Anticommuting sets for the transverse-field Ising model on an infinite chain with bonds up to third neighbours

Each site has a spin ½ with Pauli matrices X, Y, Z, and a string is a product of these. H is the sum of h over all shifts of the site numbers. Enclose the ground-state energy per site, e₀, for
  (a) h = −2Z₁Z₂ − 2Z₁Z₃ − 2Z₁Z₄ − 5X₁
  (b) h = −4Z₁Z₂ − 3Z₁Z₃ − 2Z₁Z₄ − 4X₁
  (c) h = −2Z₁Z₂ − 2Z₁Z₃ − 2Z₁Z₄ − X₁
  (d) h = −3Z₁Z₂ − 2Z₁Z₃ − 3Z₁Z₄ − 3X₁

Bounds are rounded outwards (lower ones down, upper ones up). Percentages come from the rounded numbers as printed.

(a) Giving each term its own lowest eigenvalue, e₀ ≥ −11. After averaging the state over shifts, a string and its shifts have the same mean. These terms anticommute:
  Z₁Z₂ with X₁, X₂
  Z₁Z₃ with X₁, X₃
  Z₁Z₄ with X₁, X₄
A sum Σ aP of mutually anticommuting strings squares to Σ a², so it is at least −√(Σ a²). Splitting the terms into such groups,
  −5X₁ − 2Z₁Z₂ ≥ −√(25 + 4) = −√29
  −2Z₁Z₃ − 2Z₁Z₄ ≥ −4 (term by term)
and e₀ ≥ −4 − √29 ≥ −9.3852.

Putting a = ⟨P⟩ gives Σ⟨P⟩² ≤ 1 on any such set. These inequalities can be added with weights, even where the sets overlap. The weighted sets
  1 × {Z₁Z₂, X₁}
  1 × {Z₁Z₃, X₁}
  1 × {Z₁Z₄, X₁}
add up to ⟨Z₁Z₂⟩² + ⟨Z₁Z₃⟩² + ⟨Z₁Z₄⟩² + 3⟨X₁⟩² ≤ 3. By Cauchy–Schwarz, with each squared coupling divided by its coefficient in that sum,
  ⟨h⟩² ≤ 3·(4 + 4 + 4 + 25/3) = 61,
so e₀ ≥ −√61 ≥ −7.8103.

For an upper bound, take these blocks side by side (unnormalized, with Z = 1 on ↑), repeated every two sites:
  5|↑⟩ + |↓⟩ on site 1, with ⟨X₁⟩ = 5/13, ⟨Z₁⟩ = 12/13
  5|↑⟩ + |↓⟩ on site 2, with ⟨X₂⟩ = 5/13, ⟨Z₂⟩ = 12/13
A term's mean is the product of its parts' means in the blocks. The terms of h and of its shift by 1 give e₀ ≤ [−2·(12/13)·(12/13) − 2·(12/13)·(12/13) − 2·(12/13)·(12/13) − 5·(5/13) − 2·(12/13)·(12/13) − 2·(12/13)·(12/13) − 2·(12/13)·(12/13) − 5·(5/13)]/2 = −1189/169 ≤ −7.0355.

Hence −7.8103 ≤ e₀ ≤ −7.0355, a gap of 11% of the trial energy's depth below the spectrum's mean (at 0). A ring of 12 sites gives −7.053 (uncertified).

(b) Term by term, e₀ ≥ −13. Grouping the terms,
  −4X₁ − 4Z₁Z₂ ≥ −√(16 + 16) = −4√2
  −3Z₁Z₃ − 2Z₁Z₄ ≥ −5 (term by term)
and e₀ ≥ −5 − 4√2 ≥ −10.6569.

The weighted sets
  4 × {Z₁Z₂, X₁}
  3 × {Z₁Z₃, X₁}
  2 × {Z₁Z₄, X₁}
add up to 4⟨Z₁Z₂⟩² + 3⟨Z₁Z₃⟩² + 2⟨Z₁Z₄⟩² + 9⟨X₁⟩² ≤ 9. By Cauchy–Schwarz,
  ⟨h⟩² ≤ 9·(16/4 + 9/3 + 4/2 + 16/9) = 97,
so e₀ ≥ −√97 ≥ −9.8489.

For an upper bound, take these blocks side by side, repeated every two sites:
  7|↑⟩ + |↓⟩ on site 1, with ⟨X₁⟩ = 7/25, ⟨Z₁⟩ = 24/25
  7|↑⟩ + |↓⟩ on site 2, with ⟨X₂⟩ = 7/25, ⟨Z₂⟩ = 24/25
The terms of h and of its shift by 1 give e₀ ≤ [−4·(24/25)·(24/25) − 3·(24/25)·(24/25) − 2·(24/25)·(24/25) − 4·(7/25) − 4·(24/25)·(24/25) − 3·(24/25)·(24/25) − 2·(24/25)·(24/25) − 4·(7/25)]/2 = −9.4144.

Hence −9.8489 ≤ e₀ ≤ −9.4144, a gap of 4.6% of the trial energy's depth below the spectrum's mean (at 0). A ring of 12 sites gives −9.446.

(c) Term by term, e₀ ≥ −7. Grouping the terms,
  −X₁ − 2Z₁Z₂ ≥ −√(1 + 4) = −√5
  −2Z₁Z₃ − 2Z₁Z₄ ≥ −4 (term by term)
and e₀ ≥ −4 − √5 ≥ −6.2361.

The weighted sets
  1 × {Z₁Z₂, X₁}
  1 × {Z₁Z₃, X₁}
  1 × {Z₁Z₄, X₁}
add up to ⟨Z₁Z₂⟩² + ⟨Z₁Z₃⟩² + ⟨Z₁Z₄⟩² + 3⟨X₁⟩² ≤ 3. By Cauchy–Schwarz,
  ⟨h⟩² ≤ 3·(4 + 4 + 4 + 1/3) = 37,
so e₀ ≥ −√37 ≥ −6.0828.

For an upper bound, take the uniform mixture with Z₁Z₂ = Z₁Z₃ = 1, repeated every two sites. Only products of the fixed strings have nonzero means, so ⟨Z₁Z₄⟩ = ⟨Z₂Z₃⟩ = ⟨Z₂Z₄⟩ = ⟨Z₂Z₅⟩ = 1, ⟨X₁⟩ = ⟨X₂⟩ = 0. The terms of h and of its shift by 1 give e₀ ≤ [−2 − 2 − 2 − 2 − 2 − 2]/2 = −6.

Hence −6.0828 ≤ e₀ ≤ −6, a gap of 1.4% of the trial energy's depth below the spectrum's mean (at 0). A ring of 12 sites gives −6.042.

(d) Term by term, e₀ ≥ −11. Grouping the terms,
  −3X₁ − 3Z₁Z₂ ≥ −√(9 + 9) = −3√2
  −2Z₁Z₃ − 3Z₁Z₄ ≥ −5 (term by term)
and e₀ ≥ −5 − 3√2 ≥ −9.2427.

The weighted sets
  3 × {Z₁Z₂, X₁}
  2 × {Z₁Z₃, X₁}
  3 × {Z₁Z₄, X₁}
add up to 3⟨Z₁Z₂⟩² + 2⟨Z₁Z₃⟩² + 3⟨Z₁Z₄⟩² + 8⟨X₁⟩² ≤ 8. By Cauchy–Schwarz,
  ⟨h⟩² ≤ 8·(9/3 + 4/2 + 9/3 + 9/8) = 73,
so e₀ ≥ −√73 ≥ −8.5441.

For an upper bound, start from the uniform mixture with Z₁Z₂ = Z₂Z₃ = 1, repeated every two sites. With c = cos θ and s = sin θ, U = exp(iθG/2) has U†PU = cP + i·sPG if P anticommutes with G. Apply U, with all its repeats, in turn for
  G = Z₁Y₂, c₁ = 40/41, s₁ = −9/41
  G = Z₂Y₃, c₂ = 40/41, s₂ = −9/41
Only products of the fixed strings have nonzero means in the starting state, so ⟨Z₁Z₂⟩ = ⟨Z₁Z₄⟩ = ⟨Z₂Z₃⟩ = ⟨Z₂Z₅⟩ = c₁c₂ = 1600/1681, ⟨Z₁Z₃⟩ = c₂² = 1600/1681, ⟨X₁⟩ = −c₁s₂ = 360/1681, ⟨Z₂Z₄⟩ = c₁² = 1600/1681, ⟨X₂⟩ = −s₁c₂ = 360/1681. The terms of h and of its shift by 1 give e₀ ≤ [−3·(1600/1681) − 2·(1600/1681) − 3·(1600/1681) − 3·(360/1681) − 3·(1600/1681) − 2·(1600/1681) − 3·(1600/1681) − 3·(360/1681)]/2 ≤ −8.2569.

Hence −8.5441 ≤ e₀ ≤ −8.2569, a gap of 3.5% of the trial energy's depth below the spectrum's mean (at 0). A ring of 12 sites gives −8.282.